Weighted clusters for the spin-1/2 ring-exchange model on the triakis triangular lattice with centred triangles, J = (1, 0.8, 0.5, 0.4), K = 0.3

Spins 1/2 sit on the infinite triakis triangular lattice with centred triangles. Its 2D cell has nine sites (A, B1, B2, C1 to C6), and A(1,0) is A shifted by (1,0) cells. Each cell's 27 bonds form four symmetry classes:
class 1, J₁ = 1: A–A(1,0), A–A(0,1), A–A(1,−1) (making a connected net)
class 2, J₂ = 0.8: A–B1, A–B1(−1,0), A–B1(0,−1), A–B2, A–B2(0,−1), A–B2(1,−1) (making a connected net)
class 3, J₃ = 0.5: A–C1, A–C1(1,−1), A–C2, A–C2(0,−1), A–C3, A–C3(0,−1), A–C4(−1,0), A–C4(0,−1), A–C5, A–C5(−1,0), A–C6, A–C6(1,0) (spokes, making a connected net)
class 4, J₄ = 0.4: B1–C2, B1–C4, B1–C5, B2–C1, B2–C3, B2–C6(0,1) (spokes, making three-arm stars)
H = Σ J Sᵢ·Sⱼ + K Σ R counts each bond once, with K = 0.3 and ħ = 1. Each cell has a term R on the rings A–A(0,1)–A(1,0)–B2(1,−1), A–A(0,1)–B2(1,0)–A(1,0), A–A(1,−1)–A(1,0)–B1, A–A(1,−1)–B1(1,−1)–A(1,0), A–A(1,0)–A(0,1)–B2 and A–A(1,0)–A(1,−1)–B1(0,−1). It is the cyclic permutation of the four spins plus its inverse. Bound the ground-state energy per site, e.

Bounds are rounded outwards (lower ones down, upper ones up). Gaps and percentages come from the printed numbers.

Let c₁, c₂, c₃, c₄ be the means of ⟨S·S⟩ over each class and r that of ⟨R⟩ over the rings. Then e = (1/3)c₁ + (8/15)c₂ + (2/3)c₃ + (4/15)c₄ + 0.2 r. One bond has S·S = −3/4, 1/4 at total spin 0, 1, with levels −0.75, 0.25 in class 1; −0.6, 0.2 in class 2; −0.375, 0.125 in class 3; −0.3, 0.1 in class 4. R lies between −2 and 2. Term by term, e ≥ −(1/3) × 0.75 − (4/3) × 0.6 − (4/3) × 0.375 − (2/3) × 0.3 = −1.7500.

Any state bounds e from above. These repeat a unit along the given cell vectors, perhaps with commuting or disjoint gates on top, so that interval arithmetic can evaluate them on the infinite lattice.
optimized unit | repeated by | e ≤
27 unentangled spins | (1,1) (1,−2) | −0.1960
one 16-site and eleven 1-site clusters | (1,1) (1,−2) | −0.2350
one 16-site and eleven 1-site clusters joined by four 4-site gates | (1,0) (1,−3) | −0.2501

For Anderson's cluster bound, spread one cell's total couplings, 3 for c₁, 4.8 for c₂, 6 for c₃, 2.4 for c₄ and 1.8 for r, over the matching terms in a cluster, to make an operator W. Averaged over its symmetry copies, ⟨W⟩ = 9e in the ground state, so e ≥ λ/9 for its lowest eigenvalue λ. The weights can be tuned, and other terms added with weights that cancel over equivalent places, since neither changes that average. These are six of 48 clusters tried with tuned weights, each the best trade-off of bound and simplicity in its size range, except V, picked as a weaker contrast:
I, C1 with its three neighbours and three further sites: C1, B2, A(0,1), A, A(−1,1), B1(−1,0), A(−1,0)
II, a triangle with six of its 23 neighbours: A, B1, C2, A(0,1), A(1,0), C5, C3, B2, A(−1,1)
III, a class-4 bond with its five neighbours and four further sites: B1, C2, A(1,0), A, A(0,1), B2, A(−1,1), C4, C5, B2(1,0), B2(1,−1)
IV, B1 with its six neighbours and six further sites: B1, A, A(1,0), A(0,1), C2, C4, C5, B2, B2(1,0), B2(1,−1), A(1,1), A(1,−1), A(−1,1)
V, a tetrahedron with nine of its 51 neighbours: A, B1, A(1,0), A(0,1), B2, B2(1,0), B2(1,−1), C1, C3(1,0), C6(0,1), C1(1,−1), C3(1,−1), C6(1,1)
VI, C1 with its three neighbours and ten further sites: C1, B2, A(0,1), A, A(−1,1), C4(−1,0), C3, C6(0,1), C2, C5(−1,1), B1, B1(−1,1), A(1,0), A(−1,2)

The table has certified lower bounds on e, with the number of free weights in brackets. The gap is from a row's best bound to the best trial state's energy, relative to 0.3001, that state's depth below the infinite-temperature energy 0.05.
cluster | sites | bonds by class | equal weights | tuned weights | added pair terms | added four-site terms | gap | seconds
I | 7 | 5+6+2+1 | −0.7022 | −0.6209 (6) | −0.6108 (7) | −0.5698 (18) | 107% | <0.1
II | 9 | 5+6+6+3 | −0.6217 | −0.5711 (17) | −0.5709 (22) | −0.5146 (177) | 88% | 4
III | 11 | 5+10+6+3 | −0.5808 | −0.4985 (12) | −0.4946 (21) | not run | 81% | 0.7
IV | 13 | 9+12+6+3 | −0.5086 | −0.4543 (4) | −0.4538 (5) | −0.4452 (15) | 65% | 2
V | 13 | 3+9+6+6 | −0.5979 | −0.5974 (1) | none free | none free | 116% | 0.7
VI | 14 | 7+9+12+5 | −0.5046 | −0.4644 (15) | −0.4579 (31) | not run | 69% | 4
On IV, tuned weights close 21% of the gap from −0.5086, added pair terms 0.19% and added four-site terms 3.3%. The 11 sites of III beat the 13 of V by 0.1028.

Number the sites of IV from 1 to 13. Each row's terms share its weight evenly.
for | terms | equal weight | mean in a ground state of that W | tuned weight
c₁ | 2–3, 2–4, 3–4 | 1 | 0.082 | 2.44
c₁ | 2–12, 2–13, 3–11, 3–12, 4–11, 4–13 | 2 | −0.279 | 0.56
c₂ | 1–2, 1–3, 1–4 | 1.2 | 0.129 | 3.12
c₂ | 2–8, 2–10, 3–9, 3–10, 4–8, 4–9 | 2.4 | −0.307 | 1.41
c₂ | 8–13, 9–11, 10–12 | 1.2 | 0.233 | 0.27
c₃ | 2–5, 2–7, 3–6, 3–7, 4–5, 4–6 | 6 | −0.257 | 6
c₄ | 1–5, 1–6, 1–7 | 2.4 | −0.392 | 2.4
r | 2–12–3–1, 4–11–3–1, 13–2–1–4 | 0.9 | −0.601 | 0.93
r | 2–3–4–8, 2–4–3–10, 2–4–9–3 | 0.9 | −0.864 | 0.87
Equal weights let c₂ be −0.307 on 2–8 but 0.233 on the equivalent 8–13. Tuning gives these two terms the weights 0.24 and 0.090, and both means become −0.164 in a mixture of the tuned W's lowest states. For total Sᶻ = 1/2, 3/2, 5/2, 7/2, 9/2, W's lowest levels are −4.0898, −4.0893, −4.0867, −3.7865, −2.5134, and no other sector goes below the least of them. With these rounded weights, interval Cholesky factorization proves W ≥ −4.0899, so e ≥ −0.4545. The table's −0.4543 comes from a separate certificate, with the weights tuned to seven decimals.

That optimum still tells apart operators that the lattice makes equivalent. Added terms equalize the set below.
added terms | mean beforehand | weight
S·S on 1–11, 1–12, 1–13 | −0.044 | −0.3
S·S on 2–9, 3–8, 4–10 | −0.012 | 0.3
The nine earlier weights are now 2.819, 0.181, 2.766, 1.747, 0.287, 6, 2.4, 0.966, 0.834. With this rounding, W ≥ −4.0839, so e ≥ −0.4538, a gain of 0.0007.

The best lower bound is the table's entry for IV with added four-site terms, whose certificate isn't printed. So −0.4452 ≤ e ≤ −0.2501, which is 0.0541 to 0.2492 below the unentangled state's −0.1960.
uncertified mean | optimum of cluster IV | best trial state | difference × coefficient in e
c₁ | −0.0720 | 0.1645 | 0.0788
c₂ | −0.1432 | −0.2989 | −0.0830
c₃ | −0.1787 | −0.2075 | −0.0192
c₄ | −0.1507 | 0.2267 | 0.1006
r | −0.9270 | −0.3383 | 0.1177
The last column adds up to 0.1949, which differs from cluster IV's gap of 0.1951 owing to rounding.

Retuning cluster IV, without added terms, at other values of K gives these bounds, beside some of its uncertified means:
K | e ≥ | r
−0.3 | −0.5146 | 1.79
−0.1 | −0.3411 | 0.48
0.1 | −0.3503 | −0.58
0.5 | −0.5916 | −1.08
0.7 | −0.7394 | −1.13
1.1 | −1.0462 | −1.16
Used as a trial state at another K, the original ground state has energy e + ((2/3)r)(K − 0.3), which can't be below that row's bound. Since e ≤ −0.2501, K = 1.1 gives r ≥ (−1.0462 + 0.2501)/(8/15) ≥ −1.493 and K = −0.1 gives r ≤ (−0.3411 + 0.2501)/(−4/15) ≤ 0.342.